A Delsarte–Yudin test of an extended cyclic code of length 9 and dimension 6 over GF(3) as a ground state of −r on S¹⁷

N = 729 classical particles lie on the unit sphere in ℝ¹⁸, and r is the chord between two. The energy E sums −r over all 265356 pairs, and E₀ is its minimum. The candidate is the sequences of length 8 over GF(3) that obey the linear recurrence with characteristic polynomial z⁶ + 2z⁵ + 2z⁴ + 2z² + z + 1, each followed by its sum, with each symbol replaced by a vertex of an equilateral triangle centred at 0 and the whole vector normalized.

Bounds are rounded outwards (lower ones down, upper ones up). Unlike other decimals, differences from a bound (also as percentages) use its printed value, and shares of the slack are rounded so that they add up.

Words that differ in w places have the inner product 1 − (1/6)w. The code is linear, and listing it gives each word's partners as 24 at w = 3, 108 at w = 4, 108 at w = 5, 192 at w = 6, 216 at w = 7, 54 at w = 8, 26 at w = 9.

With t = x·y = 1 − r²/2, a pair has f(t) = −(2 − 2t)^(1/2). The zonal polynomials of S¹⁷ are P₁ = t, P₂ = (18t² − 1)/17, P₃ = (20t³ − 3t)/17, P₄ = (440t⁴ − 120t² + 3)/323, P₅ = (528t⁵ − 220t³ + 15t)/323, P₆ = (4576t⁶ − 2640t⁴ + 330t² − 5)/2261, … Decimals are calculated from unrounded values, and then rounded.
t | partners n | f | P₂ | P₃ | P₄ | P₅
−1/2 | 26 | −1.732051 | 7/34 | −1/17 | 1/646 | 7/646
−1/3 | 54 | −1.632993 | 1/17 | 7/459 | −397/26163 | 79/26163
−1/6 | 216 | −1.527525 | −1/34 | 11/459 | 1/52326 | −251/52326
0 | 192 | −1.414214 | −1/17 | 0 | 3/323 | 0
1/6 | 108 | −1.290994 | −1/34 | −11/459 | 1/52326 | 251/52326
1/3 | 108 | −1.154701 | 1/17 | −7/459 | −397/26163 | −79/26163
1/2 | 24 | −1 | 7/34 | 1/17 | 1/646 | −7/646
So E/N = ½ Σ n f = −511.4122. The candidate's structure factors S_k = 1 + Σ n P_k are S₁ = 0, S₂ = 0, S₃ = 45/17, S₄ = 132/323, S₅ = 110/323, S₆ = 6269/6783, so it's a 2-design. Any configuration's S_k are sums of squares, and for h = Σ c_k P_k,
2E/N = 729c₀ − h(1) + Σ n (f − h) + Σ_(k≥1) c_k S_k.
A bound needs h ≤ f and c₁, c₂, … ≥ 0.

In an ideal 5-design, the 728 partners would have Σt = −1, Σt² = 79/2, Σt³ = −1, Σt⁴ = 203/40, Σt⁵ = −1. Gauss quadrature puts them at the roots of 1200t³ + 340t² − 146t − 17, that is at −0.4763, −0.1011, 0.2941, with weights 62.41, 422.61, 242.98. Let h touch f nearby. The divided differences of f at −1/2, −1/2, 0, 0, 1/3, 1/3 are
order 0: −1.732051, −1.732051, −1.414214, −1.414214, −1.154701, −1.154701
order 1: 0.5773503, 0.6356745, 0.7071068, 0.7785391, 0.8660254
order 2: 0.1166484, 0.1428646, 0.2142969, 0.262459
order 3: 0.05243228, 0.08571875, 0.1444864
order 4: 0.03994376, 0.07052114
order 5: 0.03669286
Newton's products expand as
t + 1/2 = 1/2 + P₁
(t + 1/2)² = 11/36 + P₁ + (17/18) P₂
(t + 1/2)²t = 1/18 + (2/5) P₁ + (17/18) P₂ + (17/20) P₃
(t + 1/2)²t² = 1/45 + (3/20) P₁ + (391/792) P₂ + (17/20) P₃ + (323/440) P₄
(t + 1/2)²t²(t − 1/3) = 1/1080 + (19/880) P₁ + (221/2376) P₂ + (17/60) P₃ + (323/660) P₄ + (323/528) P₅
So h = −1.403899 + 0.7217554 P₁ + 0.18282 P₂ + 0.08891595 P₃ + 0.04727962 P₄ + 0.02244658 P₅. The slack f − h = (t + 1/2)²t²(t − 1/3)² f⁽⁶⁾(ξ)/720 is nonnegative, like every derivative of f. Hence E₀/N ≥ (729c₀ − h(1))/2 ≈ (729 × (−1.403899) − (−0.340681))/2, and
−511.551 ≤ E₀/N ≤ −511.412.

These bounds differ by 0.139, which is 34% of the 0.406 saved over random positions. Of the slack, 0.6% comes from t = −1/3, 1.5% from t = −1/6, 0.4% from t = 1/6, 2.8% from t = 1/2, 85.0% from S₃, 7.0% from S₄ and 2.7% from S₅.

Lower degrees give −515.2 (degree 1, contacts at −0.001), −512.7 (degree 2, contacts at −1, 0.053), −511.63 (degree 3, contacts at −0.245, 0.221) and −511.57 (degree 4, contacts at −1, −0.197, 0.253).